The magnetization curve of a spin-½ Heisenberg strip with three sites and two octagons per cell

Each cell n ∈ ℤ has spins aₙ, bₙ and cₙ of length ½ (ħ = 1), and

H = H₀ − h Sᶻ_total, with H₀ = Σₙ [−aₙ·bₙ − bₙ·cₙ₊₁ − aₙ·cₙ + cₙ·aₙ₊₂].

Bound M, the ground state's Sᶻ per cell, for h ≥ 0.

Bounds on energies, M and h are rounded outwards (lower ones down, upper ones up). Widths come from the printed bounds.

Let e(h) be the ground-state energy per cell. At h = 0.6, the translates of

K = −0.5 a₂·b₂ − 0.5 a₃·b₃ − b₂·c₃ − a₃·c₃ + c₁·a₃ + 0.1 aᶻ₂ − 0.7 aᶻ₃ − 0.5 bᶻ₂ − 0.1 bᶻ₃ − 0.9 cᶻ₁ + 0.3 cᶻ₃

add up to H. The cluster also holds c₂, which this operator leaves free but the sectors count. The lowest sectors of K begin at −1.469 for total Sᶻ = −½ (35 states), −1.5084 for ½ (35), −1.5084 for 3/2 (21) and −1.5076 for 5/2 (7). So e(0.6) ≥ −1.509.

Below, L ≤ e comes in the same way from clusters of up to ten spins, with the best added operator that cancels between translates. These are separate certificates, which are not printed, and L(0.6) = −1.443 improves on the bound from K. A matrix-product state with ⟨H₀⟩ ≤ ε and magnetization m (both rounded safely) gives e ≤ U = ε − hm, rounded up. Reversing all spins shows that M ≥ 0 for h > 0. A ground state at h is a trial state at h′, so (h′ − h)M ≤ U(h) − L(h′), and the best h′ on each side gives the last column. A cluster certificate proves M = 1.5 for h > 0.696.

h | ε | m | U | L | proved M
0 | −1.1063 | 0.0006 | −1.1063 | −1.176 | within ±0.50
0.1 | −1.0998 | 0.1182 | −1.1116 | −1.183 | 0 to 0.64
0.2 | −1.0502 | 0.5 | −1.1502 | −1.206 | 0 to 0.73
0.3 | −1.0502 | 0.5 | −1.2002 | −1.254 | 0.08 to 0.81
0.4 | −1.0502 | 0.5 | −1.2502 | −1.31 | 0.22 to 0.97
0.5 | −0.8863 | 0.8628 | −1.3177 | −1.367 | 0.37 to 1.17
0.6 | −0.719 | 1.1668 | −1.419 | −1.443 | 0.55 to 1.31
0.7 | −0.5 | 1.5 | −1.55 | −1.55 | 1.5

The trial states stay at m ≈ 1/2 (1/3 of saturation) from h = 0.2 to 0.4, but with U − L up to 0.0598 there, M is held only loosely. The trial state at h = 0.2 has, averaged over n, ⟨aᶻₙ⟩ = 0.082, ⟨bᶻₙ⟩ = 0.336, ⟨cᶻₙ⟩ = 0.082, ⟨aₙ·bₙ⟩ = 0.185, ⟨bₙ·cₙ₊₁⟩ = 0.184, ⟨aₙ·cₙ⟩ = 0.156 and ⟨cₙ·aₙ₊₂⟩ = −0.525.

At h = 0.3, the rows 0.1 and 0.6 give (−1.183 + 1.2002)/0.2 ≤ M ≤ (−1.2002 + 1.443)/0.3. That interval depends on the cluster (a run of sites in the order a₁, b₁, c₁, a₂, …) as follows. The row c₁…c₃ beats the −1.509 of K on the same cluster, because K has only simple weights and no other added operator.

best of up to three clusters of each length, by the sum of both L | L(0.1) | L(0.6) | M(0.3) | width, as a part of saturation | time
b₁…a₃ | −1.381 | −1.533 | 0 to 1.11 | 74% | 0.1 s
c₁…c₃ | −1.239 | −1.467 | 0 to 0.89 | 59% | 0.2 s
b₁…c₃ | −1.229 | −1.462 | 0 to 0.88 | 59% | 0.5 s
b₁…a₄ | −1.195 | −1.454 | 0.02 to 0.85 | 55% | 2 s
first table (up to 10 spins) | −1.183 | −1.443 | 0.08 to 0.81 | 49% | 11 s

The rounded table can't prove an exactly flat plateau, but it limits how wide one can be. A state of magnetization M has ⟨H₀⟩ ≥ L + hM for every row of the first table. To be a ground state it must lie at or below every trial energy, which is possible only between the fields listed here for chosen values of M.

M | ⟨H₀⟩ ≥ | lowest h | highest h
0 | −1.176 | 0 | (−1.0502 + 1.176)/0.5 ≤ 0.26
1/2 | −1.104 | (−1.104 + 1.1063)/(0.5 − 0.0006) ≥ 0.004 | (−0.719 + 1.104)/(1.1668 − 0.5) ≤ 0.58
1 | −0.843 | (−0.843 + 1.0502)/(1 − 0.5) ≥ 0.41 | (−0.5 + 0.843)/(1.5 − 1) ≤ 0.69